A strict-correlation bound on the ground state of three electrons hopping on 11 sites of a triangular lattice

A finite lattice model has three spin-½ electrons, at most two per site. Along two unit vectors at 60°, the sites are A (0,0), B (1,0), C (2,0), D (3,0), E (0,1), F (1,1), G (2,1), H (1,2), J (1,3), K (2,3), L (1,4):

  A B C D
   E F G
      H
       J K
        L

The softened Coulomb pair energy 240/(r + 2) is rounded to w = 80, 64, 60, 52, 48, 44, 43, 40, 38, 36 at squared distances r² = 1, 3, 4, 7, 9, 12, 13, 16, 19, 21. A pair on one site has w = 120. A trap 4r² around F gives the rounded site energies v = A 12, B 4, C 4, D 12, E 4, F 0, G 4, H 4, J 16, K 28, L 36. With n_i counting the particles on site i, the Hamiltonian is Ĥ = T + Σ v_i n_i + W, where W is the total repulsion and T hops with amplitude −t = −5 along the bonds AB, AE, BC, BE, BF, CD, CF, CG, DG, EF, FG, FH, GH, HJ, JK, JL, KL. E₀ is its lowest eigenvalue.

Bounds are rounded outwards (lower ones down, upper ones up). Gaps come from the printed numbers.

The pair energies are
    A   B   C   D   E   F   G   H   J   K   L
A 120  80  60  48  80  64  52  52  43  38  36
B     120  80  60  80  80  64  60  48  43  40
C         120  80  64  80  80  64  52  48  43
D             120  52  64  80  60  52  52  44
E                 120  80  60  64  52  44  43
F                     120  80  80  60  52  48
G                         120  80  64  60  52
H                             120  80  64  60
J                                 120  80  80
K                                     120  80
L                                         120

Upper bounds. Without hopping, the best configuration (list of occupied sites) is ADJ, with repulsion 48 + 43 + 52 = 143 and site energy 40, so E₀ ≤ 183. A trial vector from diagonalizing 605 states of least |S_z| gives E₀ ≤ 157.99, with ⟨n⟩ = A 0.49, B 0.22, C 0.32, D 0.28, E 0.29, F 0.15, G 0.21, H 0.06, J 0.43, K 0.27, L 0.27 (rounding makes them total 2.99). Gaps are relative to the 25.01 that hopping gains.

Lower bounds. For any potential u, Ĥ = (T + Σ (v_i + u_i) n_i) + (W − Σ u_i n_i). The first part describes free fermions, and is at least the sum of its lowest filled levels, which are rounded down here. The second is classical, and is at least its minimum over the 275 configurations.
1. Take u = 0. The filled levels sum to −2·14.63 − 3.55 = −32.81. The classical minimum is 128, at ADL. So E₀ ≥ 95.19 (gap 251%).
2. Take u = −v, which leaves bare hopping. The filled levels sum to −2·17.97 − 10.97 = −46.91. The classical minimum is 143 + 40 = 183, at ADJ. So E₀ ≥ 136.09 (gap 88%).
3. Take the mean field of the trial occupations, Σ_{j≠i} w_ij ⟨n_j⟩ + 60⟨n_i⟩, rounded and shifted: u = (6, 31, 28, 13, 25, 40, 33, 36, 15, 8, 0). The filled levels sum to 2·12.81 + 18.04 = 43.66. The classical minimum is 156 − 64 = 92, at BGL (tied with BHK). So E₀ ≥ 135.66 (gap 89%).
4. Maximize over u, which is Kohn–Sham theory with the strictly correlated functional, and round: u = (19, 37, 34, 21, 32, 45, 36, 37, 19, 7, 0). The filled levels sum to 2·21.05 + 24.68 = 66.78. The classical minimum is 155 − 72 = 83, at ACJ (tied with ADH, AFK, BDJ, BGL, CEJ and CEK). So E₀ ≥ 149.78 (gap 33%).

Before u is rounded, mixtures of the free ground states and of the classical minima share one density, A 0.37, B 0.31, C 0.32, D 0.19, E 0.32, F 0.25, G 0.24, H 0.12, J 0.37, K 0.28, L 0.24 (uncertified; rounding makes them total 3.01). The determinant of the filled levels is itself a trial state, with energy at most 169.6. The gap of 8.21 has two sources: the trial vector lies 3.78 above step 4's sum of levels and 4.43 above its classical minimum. Eight of the vector's likeliest configurations are
configuration | repulsion W | Σu | W − Σu above its minimum | probability
ACJ | 60 + 43 + 52 = 155 | 72 | 0 | 0.069
ADJ | 48 + 43 + 52 = 143 | 59 | 1 | 0.063
AGJ | 52 + 43 + 64 = 159 | 74 | 2 | 0.045
CEJ | 64 + 52 + 52 = 168 | 85 | 0 | 0.042
ACK | 60 + 38 + 48 = 146 | 60 | 3 | 0.040
DEJ | 52 + 52 + 52 = 156 | 72 | 1 | 0.039
ACL | 60 + 36 + 43 = 139 | 53 | 3 | 0.038
ADL | 48 + 36 + 44 = 128 | 40 | 5 | 0.031

Changing the hopping, with u optimized anew and each gap relative to that hopping's gain:
t | E₀ ≥, with u = 0 | E₀ ≥, best u | E₀ ≤ | gap
2 | 120.7 | 174.79 | 177.70 | 55%
5 | 95.1 | 149.78 | 157.99 | 33%
15 | 5.4 | 59.44 | 72.53 | 12%
50 | −316.5 | −266.48 | −250.85 | 3.6%
200 | −1720.2 | −1672.47 | −1655.65 | 0.91%